When does the finite-range well 1 − √r first bind in the d wave? Pointwise and averaged bounds

Take H = −∇² − g v(r) (ħ = 1, mass ½) in the continuum in three dimensions, with v(r) = 1 − √r for r < 1 and v = 0 beyond. Bound states with ℓ = 2 appear at g = g₁, g₂, …. Write the radial function at zero energy as r²f, and bound g₁ by iterating from f₀ = 1 − 5r/6. Compare the start 1 − 5r⁴/9, and the case of ℓ = 3.

Bounds are rounded outwards (lower ones down, upper ones up), and Temple's parameter ρ is rounded down. Errors and gaps come from the printed numbers.

Let h = Gf be the bounded solution of −h″ − 6h′/r = v f on r ≤ 1 with h′(1) = −5h(1), which joins on to the radial function 1/r³ outside. G has a positive kernel and eigenvalues 1/gⱼ, so g₁ lies between the extremes of f/Gf for any positive f (Collatz–Wielandt). Put fₙ₊₁ = Gfₙ.

v f₀ = 1 − √r − 5r/6 + 5r^(3/2)/6
f₁ = 19/1575 − r²/14 + 4r^(5/2)/75 + 5r³/144 − 10r^(7/2)/357
f₀/f₁ has an interior minimum just above 79 at r ≈ 0.12, and has its maximum (1/6)/(97/142800) = 23800/97 ≈ 245.36 at r = 1.
v f₁ = 19/1575 − 19√r/1575 − r²/14 + 131r^(5/2)/1050 − 67r³/3600 − 1075r^(7/2)/17136 + 10r⁴/357
f₂ = 43423/353430000 − 19r²/22050 + 76r^(5/2)/118125 + r⁴/504 − 262r^(9/2)/89775 + 67r⁵/180000 + 1075r^(11/2)/989604 − 5r⁶/11781
f₁/f₂ has its minimum (19/1575)/(43423/353430000) = 4263600/43423 ≈ 98.188 at r = 0, and has its maximum (97/142800)/(412987/94012380000) = 63859950/412987 ≈ 154.63 at r = 1. Then f₃ and f₄ are found in the same way, but not written out.

G is symmetric, so aᵢ₊ⱼ = ∫₀¹ r⁶ v fᵢ fⱼ dr depends only on i + j, and each aₖ/aₖ₊₁ is a Rayleigh quotient above g₁.
a₀ = 1/7 − 2/15 − 5/24 + 10/51 + 25/324 − 25/342 = 9743/7325640 ≈ 0.001329986
a₁ ≈ 9.299136×10⁻⁶, a₀/a₁ = 431371325/3016107 ≈ 143.0226
a₂ ≈ 6.951377×10⁻⁸, a₁/a₂ ≈ 133.7740
a₃ ≈ 5.326442×10⁻¹⁰, a₂/a₃ ≈ 130.5070
a₄ ≈ 4.122498×10⁻¹², a₃/a₄ ≈ 129.2042

Temple's inequality needs a number ρ ≤ g₂. Here Tr G = ∫₀¹ r v dr/5 = 1/50 = 0.02, so g₁ ≤ a₁/a₂ ≤ 133.8 gives g₂ ≥ 1/(1/50 − 1/133.8) ≥ 79.8, which is no use, being below g₁. Likewise Tr G² = 19/236250 ≈ 0.000080423 gives g₂ ≥ 201. With ρ = 201, g₁ ≥ (ρaₖ₊₁ − aₖ)/(ρaₖ₊₂ − aₖ₊₁) if the numerator is positive, and k = 0 gives about 0.000539140/(4.67313×10⁻⁶). The row for fₙ gives the extremes of fₙ₋₁/fₙ, and then Temple's lower and Rayleigh's upper bound from the unrounded moments up to a₂ₙ, each pair with its relative gap.

iterate | least ratio | greatest | gap/g₁ | Temple | Rayleigh | gap/g₁
f₁ | 79 | 246 | 130% | 115 | 133.8 | 15%
f₂ | 98 | 155 | 44% | 126.8 | 129.21 | 1.9%
f₃ | 111 | 137.5 | 21% | 127.99 | 128.42 | 0.34%
f₄ | 119.8 | 132.0 | 9.5% | 128.180 | 128.264 | 0.066%

A validated node count gives 128.2250 < g₁ < 128.2251, and g₂ ≈ 285.0. Measured from the middle of that interval, the last step divided the least ratio's error by 2.0 and Rayleigh's by 5.0. Knowing g₂ ≥ 284 would raise Temple's bound at f₂ to 128.11, and cut its error from 1.1% to 0.090%.

Starting instead from f₀ = 1 − 5r⁴/9:
v f₀ = 1 − √r − 5r⁴/9 + 5r^(9/2)/9
f₁ = 163/8775 − r²/14 + 4r^(5/2)/75 + 5r⁶/594 − 20r^(13/2)/2691
f₀/f₁ has its minimum 1/(163/8775) = 8775/163 ≈ 53.834 at r = 0, and has its maximum (4/9)/(584/398475) = 44275/146 ≈ 303.25 at r = 1. Then f₂ is found in the same way, but not written out.
a₀ = 1/7 − 2/15 − 10/99 + 20/207 + 5/243 − 50/2511 = 386608/66704715 ≈ 0.005795812
a₁ ≈ 0.00003679543, a₀/a₁ ≈ 157.5145
a₂ ≈ 2.649578×10⁻⁷, a₁/a₂ ≈ 138.8728
So a₁/a₂ gives g₁ ≤ 139, an error of 8.4% instead of 4.3%, and f₁/f₂ lies between 86 and 166, a gap of 62% instead of 44%.

For ℓ = 3, the radial function is r³f, −h″ − 8h′/r = v f with h′(1) = −7h(1), and aᵢ₊ⱼ = ∫₀¹ r⁸ v fᵢ fⱼ dr. From f₀ = 1 − 7r/8:
v f₀ = 1 − √r − 7r/8 + 7r^(3/2)/8
f₁ = 1/120 − r²/18 + 4r^(5/2)/95 + 7r³/240 − r^(7/2)/42
f₀/f₁ has an interior minimum just above 115 at r ≈ 0.11, and has its maximum (1/8)/(23/95760) = 11970/23 ≈ 520.43 at r = 1.
v f₁ = 1/120 − √r/120 − r²/18 + 167r^(5/2)/1710 − 59r³/4560 − 89r^(7/2)/1680 + r⁴/42
f₂ = 937/16590420 − r²/2160 + r^(5/2)/2850 + r⁴/792 − 334r^(9/2)/176985 + 59r⁵/273600 + 89r^(11/2)/115500 − r⁶/3276
f₁/f₂ has its minimum (1/120)/(937/16590420) = 276507/1874 ≈ 147.55 at r = 0, and has its maximum (23/95760)/(28163/34810776000) = 158858700/535097 ≈ 296.88 at r = 1.
a₀ = 1/9 − 2/19 − 7/40 + 1/6 + 49/704 − 49/736 = 7487/13844160 ≈ 0.0005408057
a₁ ≈ 2.0234201×10⁻⁶, a₀/a₁ = 153296325/573557 ≈ 267.2730
a₂ ≈ 8.3836378×10⁻⁹, a₁/a₂ ≈ 241.3535
a₃ ≈ 3.6272597×10⁻¹¹, a₂/a₃ ≈ 231.1287
a₄ ≈ 1.6013852×10⁻¹³, a₃/a₄ ≈ 226.5076
Tr G³ = 106/964548585 ≈ 1.0990×10⁻⁷ and g₁ ≤ a₁/a₂ ≤ 241.4 allow ρ = 295. Temple's quotient at f₂ is about (2.31678×10⁻⁹)/(1.09683×10⁻¹¹), so the moments give 211 ≤ g₁ ≤ 226.6, while f₁/f₂ lies between 147 and 297. These gaps are 7.0% and 68% of the node count's g₁ ≈ 221.9.